Pairing of 22 active neutrons in the orbits above ²⁰⁸Pb: quasi-spin bounds

Above a frozen core, the model keeps seven levels (g9/2, i11/2, j15/2, d5/2, s1/2, g7/2, d3/2) at ε = 0, 0.8, 1.4, 1.6, 2, 2.5, 2.6 MeV, with room for Ω = 5, 6, 8, 3, 1, 4, 2 time-reversed pairs. All 22 neutrons are paired (seniority 0). With p_j pairs in level j, and S₊ = Σ S_j₊ creating a pair in any state,
H = 1.6 p₂ + 2.8 p₃ + 3.2 p₄ + 4 p₅ + 5 p₆ + 5.2 p₇ − G S₊S₋, G = 0.15 MeV.
Bound the lowest energy E in this sector.

Bounds are rounded outwards (lower ones down, upper ones up), and the terms that go into them to the safe side. Gaps come from the printed numbers, unless stated otherwise.

The levels are quasi-spins 5/2, 3, 4, 3/2, 1/2, 2, 1, with S_j₊S_j₋ = p_j(Ω_j − p_j + 1). The Fermi sea p = (5, 6, 0, 0, 0, 0, 0) gives E ≤ 9.6 − 0.15·(5·1 + 6·1) = 7.95. The total quasi-spin is ≤ 29/2, so its Casimir gives S₊S₋ ≤ 11·19 = 209 and E ≥ 9.6 − 0.15·209 = −21.75. The state φ that attains 209 fills each level to 11/29, and has energy (11/29)·76 − 31.35 ≤ −2.52.

Schur complement. The state φ draws 11 of 29 places without replacement, so its energy variance is (11·18/28)·[278.88/29 − (76/29)²] ≤ 19.437. Orthogonal to φ the quasi-spin is ≤ 27/2, so S₊S₋ ≤ 10·18 and H ≥ 9.6 − 0.15·180 = −17.4. With φ's energy rounded down, the lower root of (−2.523 − E)(−17.4 − E) = 19.437 gives E ≥ −18.61.

Pair vibrations (RPA). Close the lowest two levels, with eleven pairs and energy 9.6. Let b = S_j₋/√Ω_j above and S_j₊/√Ω_j below. Then b†b is at most the number of excitations and [b, b†] ≤ 1, so Bogoliubov's sum of squares for true bosons, if stable, still bounds H from below. Give the bosons the coupling 0.032, and bound the other 0.118 of G by the Casimir. The modes solve
5/z + 6/(z − 1.6) + 8/(2.8 − z) + 3/(3.2 − z) + 1/(4 − z) + 4/(5 − z) + 2/(5.2 − z) = 1/0.032.
At z = 2.078 the left side is at most 2.407 + 12.553 + 11.081 + 2.674 + 0.521 + 1.369 + 0.641 < 1/0.032, so this chemical potential is stable, and the roots below that are ≤ 0.168 and 2.078. Their shifts from the closed levels give the zero-point energy, so E ≥ 9.6 − (0.168 − 0) − (2.078 − 1.6) − 0.118·209 ≥ −15.71.

Two-level pieces. Write H as a sum of six pieces, each with one step of the spectrum and a share of G, so that E is at least the sum of their minima. With q pairs above level k, a piece is tridiagonal in q, for two quasi-spins that Perron–Frobenius makes maximal.
k | piece | quasi-spins | q | lowest ≥
1 | 1.6 q − 0.048 S₊S₋ | 5/2, 12 | 6 to 11 | 2.615
2 | 1.2 q − 0.048 S₊S₋ | 11/2, 9 | 0 to 11 | −3.632
3 | 0.4 q − 0.0135 S₊S₋ | 19/2, 5 | 0 to 10 | −1.876
4 | 0.8 q − 0.0195 S₊S₋ | 11, 7/2 | 0 to 7 | −3.020
5 | 1 q − 0.0195 S₊S₋ | 23/2, 3 | 0 to 6 | −3.112
6 | 0.2 q − 0.0015 S₊S₋ | 27/2, 1 | 0 to 2 | −0.285
Piece 1 has diagonal (3.888, 4.768, 5.84, 7.104, 8.56, 10.208) and off-diagonal −0.048·(√630, √1088, 36, √1200, √770). Shifted by −2.615, its pivots are 1.27, 1.01, 0.750, 0.507, 0.490, 4.0 > 0.
Piece 5 has diagonal (−2.7885, −1.847, −0.8275, 0.27, 1.4455, 2.699, 4.0305) and off-diagonal −0.0195·(√858, √1400, √1620, √1536, √1190, √648). Shifted by 3.112, its pivots are 0.324, 0.256, 0.209, 0.434, 3.21, 5.67, 7.1 > 0.
Piece 6 has diagonal (−0.2805, −0.073, 0.1405) and off-diagonal −0.0015·(√374, √360). Shifted by 0.285, its pivots are 0.00450, 0.0250, 0.39 > 0.
Summing all six, E ≥ −9.31.

Barta. No off-diagonal element of H is positive, so E is at least the least local energy Hψ/ψ of any ψ > 0. With the amplitude Π x_j^p_j on each placement of the 11 pairs, Hψ/ψ = Σ 2ε_j p_j − G[11 + (Σ p_j/x_j)(Σ (Ω_j − p_j) x_j)]. For x = 1, 0.73, 0.52, 0.49, 0.42, 0.36, 0.35, the five lowest of the 3,066 fillings p and the highest are
(5, 0, 6, 0, 0, 0, 0): 16.8 − 0.15·(11 + 16.539·9.45) ≥ −8.30
(5, 6, 0, 0, 0, 0, 0): 9.6 − 0.15·(11 + 13.2192·8.19) ≥ −8.29
(0, 0, 4, 0, 1, 4, 2): 45.6 − 0.15·(11 + 26.89866·12.93) ≥ −8.22
(0, 0, 8, 2, 1, 0, 0): 32.8 − 0.15·(11 + 21.848·12.01) ≥ −8.21
(5, 1, 5, 0, 0, 0, 0): 15.6 − 0.15·(11 + 15.986·9.24) ≥ −8.21
(1, 6, 0, 0, 0, 2, 2): 30 − 0.15·(11 + 20.49·10.77) ≥ −4.76
So E ≥ −8.30.

The projected BCS state (S₁₊ + 0.67 S₂₊ + 0.5 S₃₊ + 0.45 S₄₊ + 0.38 S₅₊ + 0.31 S₆₊ + 0.3 S₇₊)¹¹|0⟩/11! has a squared norm of about 231, the t¹¹ coefficient of (1 + t)⁵ (1 + 0.4489 t)⁶ (1 + 0.25 t)⁸ (1 + 0.2025 t)³ (1 + 0.1444 t) (1 + 0.0961 t)⁴ (1 + 0.09 t)². It has ⟨p⟩ ≈ 3.41, 2.89, 2.68, 0.865, 0.222, 0.634, 0.300 and, from unrounded values, Σ 2ε_j⟨p_j⟩ ≤ 20.52023 and ⟨S₊S₋⟩ ≥ 182.29865, so E ≤ 20.52023 − 0.15·182.29865 ≤ −6.8245. Barta's least and greatest local energies Hψ/ψ for a converged ψ > 0 (3,066 components, 0.1 s) give −6.8290 ≤ E ≤ −6.8289, with ⟨p⟩ ≈ 3.40, 2.90, 2.66, 0.873, 0.222, 0.640, 0.301. That upper bound is a gain of 14.7789 MeV on the sea, of which this projected state misses 0.030%.

The column G = 0.15 gives the gap from each lower bound above to −6.8289, as a share of that gain. The other two use their own gains, and retuned, unrounded bounds.
method | G = 0.0375 | G = 0.15 | G = 0.6 | time
Casimir | 2272% | 101% | 18% | <1 ms
Schur | 2248% | 80% | 4.3% | <1 ms
bosons | 338% | 60% | 12% | 0.2 s
two-level pieces | 358% | 17% | 0.79% | 0.3 s
Barta | 314% | 10% | 0.46% | 70 ms